A particle in a convex hexagon

The vertices are A(0, 0), B(2, 1), C(8, 5), D(3, 7), E(1, 7) and F(0, 1). Bound the lowest eigenvalue λ of the continuum −∇² with hard walls.

Bounds are rounded outwards (lower ones down, upper ones up), and mean energies are rounded up. Gaps and errors come from the printed bounds.

Each side has a linear function d that vanishes on it, and a point's distance from it is d/|∇d|.

side | function | length | value at (3, 9/2) | length/distance
AB | d₁ = 2y − x | √5 | 6 | 5/6
BC | d₂ = 3y + 1 − 2x | 2√13 | 17/2 | 52/17
CD | d₃ = 41 − 2x − 5y | √29 | 25/2 | 58/25
DE | d₄ = 7 − y | 2 | 5/2 | 4/5
EF | d₅ = 6x + 1 − y | √37 | 29/2 | 74/29
FA | d₆ = x | 1 | 3 | 1/3

The area is S = 29, the perimeter P = 23.915, and the last column adds up to Q = 9.8972. As 2d₂ + d₃ + d₅ = 44, the inradius is R ≤ 44/(2√13 + √29 + √37) ≤ 2.356. With j = 2.4048255… the first zero of J₀, the classical inequalities for convex regions give:

name | inequality | bound
Hersch | λ ≥ (π/2R)² | 0.4445
Makai | λ ≥ (πP/4S)² | 0.4194
Faber–Krahn | λ ≥ πj²/S | 0.6264
Pólya–Szegő | λ ≤ j²Q/2S | 0.9869
Pólya | λ ≤ (πP/2S)² | 1.678

Next, |∇ψ|² = (3/10)(∂xψ + ∂yψ)² + (4/55)(2∂xψ − 3∂yψ)² + (1/22)(3∂xψ + ∂yψ)². The longest chords in these directions are (41/7)×(1, 1) (between A and (41/7, 41/7)), (20/13)×(2, −3) (between E and (53/13, 31/13)) and (44/17)×(3, 1) (between C and (4/17, 41/17)). On a chord t×v, the squared derivative along v costs at least π²/t², so λ ≥ π²(147/16810 + 169/5500 + 289/42592) ≥ 0.4565.

Barta's bound is the infimum of −∇²φ/φ for a positive φ. With φ = d₂ d₃ d₅ that ratio is

22/(d₂d₃) + 30/(d₂d₅) + 14/(d₃d₅).

Exact Bernstein coefficients on 15 triangles show it to be at least 0.523. At (2.9, 4.6), where d = (6.3, 9, 12.2, 2.4, 13.8, 2.9), it is 0.5251. This bound is below Faber–Krahn's.

Crouzeix–Raviart elements prove λ₂ ≥ 1.63, so Temple's bound is mean − variance/(1.63 − mean). The trial states are d₁d₂d₃d₄d₅d₆ times a polynomial. The mean energy and variance below belong to the polynomial that is best for Temple, and Rayleigh's upper bound has its own.

degree | terms | mean | variance | Temple | Rayleigh | gap/Rayleigh | time
0 | 1 | 0.8813 | 0.6191 | 0.0544 | 0.8813 | 94% | 8 ms
1 | 3 | 0.8526 | 0.55815 | 0.1346 | 0.8414 | 84% | 10 ms
2 | 6 | 0.8413 | 0.43937 | 0.2842 | 0.8077 | 65% | 10 ms
4 | 15 | 0.8603 | 0.3118 | 0.4552 | 0.7937 | 43% | 20 ms
6 | 28 | 0.8828 | 0.2203 | 0.5879 | 0.7899 | 26% | 40 ms
8 | 45 | 0.8850 | 0.1767 | 0.6478 | 0.7885 | 18% | 60 ms

Lehmann–Goerisch with 961 quintic finite-element functions gives 0.7870926 ≤ λ ≤ 0.7870928. Measured from the latter, Temple's error at degree 8 is about 99 times Rayleigh's. At B, with 172.9°, ψ grows as r^1.04, but these polynomials as r².